Replacing the long-range repulsion in a C₈H₈ non-Kekulé diradical with one triangle by a short-range lower bound

The molecule is C₈H₈, with the SMILES [CH2]C(=C)C1=C([CH2])C1=C. Its eight carbons, numbered in that order, have one π orbital each, and the eight bonds are 1–2–3, 4–5–6, 7–8, 2–4, 4–7 and 5–7. The Hamiltonian is H = −t Σ hᵢⱼ + U Σ nᵢ↑nᵢ↓ + Σ Vᵢⱼ(nᵢ − 1)(nⱼ − 1), where hᵢⱼ = Σσ (c†ᵢσ cⱼσ + h.c.) hops along a bond. Here t = 2.4 eV and U = 8 eV. The geometry is idealized as flat, with bonds of 1.4 Å, regular rings, radial bonds from the rings and 120° angles in the chains; 1–2–4–5 is trans. The last sum has each pair of atoms once. At r Å apart, Vᵢⱼ is the screened form U/(2√(1 + 0.6117r²)) rounded to 0.01 eV, which at the shortest distances gives 2.70 eV at 1.40 Å, 1.87 eV at 2.42 Å and 1.71 eV at 2.70 Å.

E₀ is the lowest energy of this finite Pariser–Parr–Pople model with eight π electrons. How much of the repulsion can a short-range model keep, while staying below it as an operator?

Bounds are rounded outwards (lower ones down, upper ones up), and the uniform repulsion W is rounded down. Errors come from the printed numbers.

Up to one-body terms the repulsion is ½Σᵢⱼ Vᵢⱼnᵢnⱼ, with Vᵢᵢ = U. Its rows for inequivalent atoms are:
atom 1: 8.00, 2.70, 1.87, 1.87, 1.27, 0.98, 1.43, 1.20
atom 2: 2.70, 8.00, 2.70, 2.70, 1.71, 1.27, 1.71, 1.27
atom 4: 1.87, 2.70, 1.87, 8.00, 2.70, 1.71, 2.70, 1.71
atom 5: 1.27, 1.71, 1.43, 2.70, 8.00, 2.70, 2.70, 1.71
atom 6: 0.98, 1.27, 1.20, 1.71, 2.70, 8.00, 1.71, 1.27

Put xᵢ = nᵢ − ρᵢ, with ρ = (1, 0.99, 1, 0.95, 0.98, 1.05, 0.98, 1.05) rounded from the symmetry-averaged density of H's numerical ground state and adjusted so that Σxᵢ = 0; all eigenvalues below are on such neutral vectors. If V − W is positive semidefinite on them, dropping ½x·(V − W)x can only lower the energy. This is Onsager's argument, and it leaves the repulsion W and a one-body potential. The simpler model's ground state, tried in the full H, also gives an upper bound. A uniform on-site W can be as large as V's least eigenvalue, 4.696 eV, whose charge pattern is (0.20, −0.65, 0.20, 0.60, −0.25, 0.08, −0.25, 0.08). With W = 4.69 eV, the dropped term's mean in H's numerical ground state is spread over V's eigenvectors as follows.

eigenvalue v | ⟨x²⟩ along it | ½(v − 4.69)⟨x²⟩
4.696 | 0.5085 | 0.002
4.792 | 0.5172 | 0.026
5.106 | 0.4556 | 0.095
6.070 | 0.2029 | 0.140
6.257 | 0.3236 | 0.254
7.298 | 0.1520 | 0.198
9.020 | 0.0666 | 0.144

A small semidefinite program then chooses, for each of two ranges, a W that is positive semidefinite on neutral vectors and makes that mean nearly least, and V − W ⪰ 0 is checked exactly after rounding. The table has one entry of each symmetry class where some W isn't 0.

atom or pair | V | W on-site | W up to one bond
1 | 8.00 | 6.06 | 5.87
2 | 8.00 | 4.16 | 6.11
4 | 8.00 | 5.00 | 5.69
5 | 8.00 | 4.48 | 5.62
6 | 8.00 | 5.51 | 6.53
1–2 | 2.70 | 0 | 0.90
2–4 | 2.70 | 0 | 0.67
4–5 | 2.70 | 0 | 0.54
5–6 | 2.70 | 0 | 0.85
5–7 | 2.70 | 0 | 0.43

Each interacting model's energy is certified by Cholesky factorization in every spin sector, in about 2.5 s. The best determinant found, with Sᶻ = 1, gives −12.595 eV, which is 1.244 eV above the last row's upper bound. Errors are measured from that bound, as shares of this correlation energy.

W | largest eigenvalue of V − W | dropped term's mean in H's state | Σ⟨nᵢ↑nᵢ↓⟩ in the simpler model | E₀ ≥ | E₀ ≤ | lower bound's error
none (Hartree) | 9.02 | 6.080 | 2.14 | −21.858 | −9.456 | 645%
uniform on-site | 4.33 | 0.859 | 1.22 | −14.765 | −13.766 | 74%
on-site | 3.94 | 0.528 | 1.17 | −14.403 | −13.799 | 45%
up to one bond | 1.99 | 0.182 | 1.14 | −14.026 | −13.835 | 15%
all of V | 0.00 | 0.000 | 1.12 | −13.840 | −13.839 | –

Cutting V off in the fluctuations x, while keeping the one-body potential, isn't safe. Taking U alone or U and the bonds' Vᵢⱼ as W leaves least eigenvalues of −3.30 and −3.62 eV in V − W, and gives energies of about −11.342 and −13.657 eV, both above E₀.